Nucleation of superconductivity at a surface in a reversing magnetic field

The linearized Ginzburg–Landau operator H = −∂²/∂x² + (−i∂/∂y − A(x))² + V(x) acts in the continuum half-plane, with ∂ψ/∂x = ½ψ at x = 0. The field B = A′ is −0.5 for 0 < x < 2, 1 for 2 < x < 3.5 and 1 for x > 3.5, and A(0) = 0. V is 0.5 for 2 < x < 3.5, and otherwise 0. Enclose E, the bottom of the spectrum.

Bounds are rounded outwards (lower ones down, upper ones up), and the least values of G and the parabolas' minima are rounded down. Gaps come from the printed numbers.

Here A = −½x, x − 3 and x − 3 in turn. For ψ = e^(iky)f(x), the potential for f is (A − k)² + V, with lowest level E(k).

From above, take f = 8 + 2x − x² on 0 < x < 4, and 0 elsewhere.
x | ∫f² | ∫f′² | ∫Af² | ∫A²f²
0 to 2 | 752/5 | 8/3 | −376/5 | 1728/35
2 to 3.5 | 8493/160 | 39/2 | −15549/640 | 84309/4480
3.5 to 4 | 211/160 | 91/6 | 1591/1920 | 7169/13440
The best k is ⟨A⟩ ≈ −0.4818, with energy 0.1823 + 0.3356 − 0.2321 + 0.2858 (the last from V and the boundary), so E ≤ 0.572.

At k = −0.5, for any continuous F, expanding ∫(f′ + Ff)² ≥ 0 bounds E(k) by the least of G = F′ − F² + (A + 0.5)² + V.
x | F | G | least
0 to 0.25 | −0.5 + 0.52x | 0.52 + 0.02x − 0.0204x² | 0.520
0.25 to 0.5 | −0.49 + 0.48x | 0.4899 − 0.0296x + 0.0196x² | 0.480
0.5 to 0.75 | −0.51 + 0.52x | 0.5099 + 0.0304x − 0.0204x² | 0.520
0.75 to 1 | −0.48 + 0.48x | 0.4996 − 0.0392x + 0.0196x² | 0.480
1 to 1.25 | −0.48 + 0.48x | 0.4996 − 0.0392x + 0.0196x² | 0.480
1.25 to 1.5 | −0.48 + 0.48x | 0.4996 − 0.0392x + 0.0196x² | 0.481
1.5 to 1.75 | −0.48 + 0.48x | 0.4996 − 0.0392x + 0.0196x² | 0.484
1.75 to 2 | −0.48 + 0.48x | 0.4996 − 0.0392x + 0.0196x² | 0.491
2 to 2.25 | 0.08 + 0.2x | 6.9436 − 5.032x + 0.96x² | 0.481
2.25 to 2.5 | −0.37 + 0.4x | 7.0131 − 4.704x + 0.84x² | 0.503
2.5 to 2.75 | −0.57 + 0.48x | 6.9051 − 4.4528x + 0.7696x² | 0.480
2.75 to 3 | −0.68 + 0.52x | 6.8076 − 4.2928x + 0.7296x² | 0.493
3 to 3.25 | −0.68 + 0.52x | 6.8076 − 4.2928x + 0.7296x² | 0.495
3.25 to 3.5 | −0.42 + 0.44x | 7.0136 − 4.6304x + 0.8064x² | 0.482
above 3.5 | −2.03 + 0.9x | 3.0291 − 1.346x + 0.19x² | 0.645
The boundary term has the right sign, as F(0) = −0.5 ≥ −0.5, so E(−0.5) ≥ 0.480, against an uncertified estimate of 0.508.

Outside −3.5 ≤ k ≤ 3, |A − k| ≥ 2.5 for 0 ≤ x ≤ 3.5. Any zero of A − k then has 2.5 magnetic lengths of uniform field on each side. Cut out with Neumann ends, that oscillator starts above 0.98|B|, and the potential is higher everywhere else, so E(k) ≥ 0.98. In between, E(k) − k² is a minimum of functions linear in k, so it's concave and lies above its chords. Fine step potentials bound E(k) at each node:
k | E(k) ≥ | parabola below E back to the last node (rounded) | its minimum
−3.5 | 8.820 | – | –
−0.7 | 0.548 | k² + 1.2457k + 0.9300 | 0.548 at −0.7
−0.5 | 0.507 | k² + 0.9950k + 0.7545 | 0.507 at −0.5
−0.4 | 0.514 | k² + 0.9700k + 0.7420 | 0.506 at −0.49
0 | 0.708 | k² + 0.8850k + 0.7080 | 0.514 at −0.4
0.6 | 1.154 | k² + 0.1433k + 0.7080 | 0.708 at 0
1.5 | 1.034 | k² − 2.2333k + 2.1340 | 0.887 at 1.12
2.3 | 1.002 | k² − 3.8400k + 4.5440 | 0.857 at 1.92
3 | 1.000 | k² − 5.3029k + 7.9086 | 0.878 at 2.65
The weakest stretch, −0.5 to −0.4, gives E ≥ 0.506.

Finite elements at k = −0.486 give E ≤ 0.507711. Adding nodes where the bound is weakest, with each E(k) bounded to five places:
nodes | weakest k | lower | gap/max abs(B) | seconds
2 | 0.35 | −6.1 | 6.6 | 0.7
4 | 0.64 | 0.29 | 0.22 | 1
7 | −0.46 | 0.492 | 0.016 | 2
10 | −0.49 | 0.507670 | 4.1e-5 | 2
With 10 nodes, the parabolas stay above the unrounded upper bound outside [−0.5, −0.4], so any minimizing k lies there.

At k = −0.486, ⟨x⟩ ≈ 1.30, ⟨(A − k)²⟩ ≈ 0.100 and E″ ≈ 1.8, and the regions hold 0.8046, 0.1864 and 0.0090 of the state (uncertified). The band dips at least 0.492 below the bulk Landau level 1.